Casimir inequalities for the spin-5/2 Heisenberg trimerized chain

Each cell n ∈ ℤ has spins aₙ, bₙ and cₙ of length 5/2 (ħ = 1), and

H = Σₙ [−aₙ·bₙ − bₙ·cₙ + cₙ·aₙ₊₁].

Bound the ground-state energy per cell, e, in exact rationals by adding angular momenta.

Bounds and percentage ranges are rounded outwards (lower ends down, upper ends up). The gap and percentages come from the printed bounds.

Averaged over n, let x = ⟨aₙ·bₙ + bₙ·cₙ⟩/2 and y = ⟨cₙ·aₙ₊₁⟩, so that e = −2x + y. A block here is two groups of spins, with one coupling inside each and one between them. The pairs in a group of total length A add up to [A(A + 1) − Σs(s + 1)]/2, and groups of lengths A ≥ B have a scalar product in [−B(A + 1), AB]. A block's lowest level, averaged over its images under the lattice's symmetries, is a linear inequality on the means, and a linear program combines these.

Single bonds give x ≤ 25/4 and y ≥ −35/4, so e ≥ −25/2 − 35/4 = −85/4 = −21.25. Such blocks of three, four, five or six gain nothing in x and y alone.

All two-group blocks of up to six among seven consecutive spins (ordered a₁, b₁, c₁, a₂, …), with 12 unknowns, stay at −85/4.

From above, take products of blocks in which two groups at full length are coupled to their least total spin. The projection theorem gives the moments, and a bond between blocks has their product. Periods of 1, 2 and 3 cells were searched.
- Single spins, repeated every two cells: point a₁, b₁, c₁ up and a₂, b₂, c₂ down. Then x = 25/4 and y = −25/4, so e ≤ −75/4 = −18.75.
- Pairs: nothing lower was found.
- Up to five spins: nothing lower was found.

Numerically, locally translation-invariant density matrices on 5 spins certify e ≥ −19.990 (4 s for the best cluster tried), and a matrix-product state of bond dimension 32 certifies e ≤ −19.746 (4 s). The gap between the rational bounds −85/4 and −75/4 is 2.50, about 13% of |e| ≈ 19.746. By the numerical bounds, the rational lower bound's own error is 50 to 61% of that gap.

The matrix-product state has x = 6.068 and y = −7.609 (uncertified). Its excess over −85/4 is the sum of each inequality's slack times its multiplier:

inequality | slack | multiplier | product
x ≤ 25/4 | 0.182 | 2 | 0.364
y ≥ −35/4 | 1.141 | 1 | 1.141

These products, from the rounded means, add up to 1.505.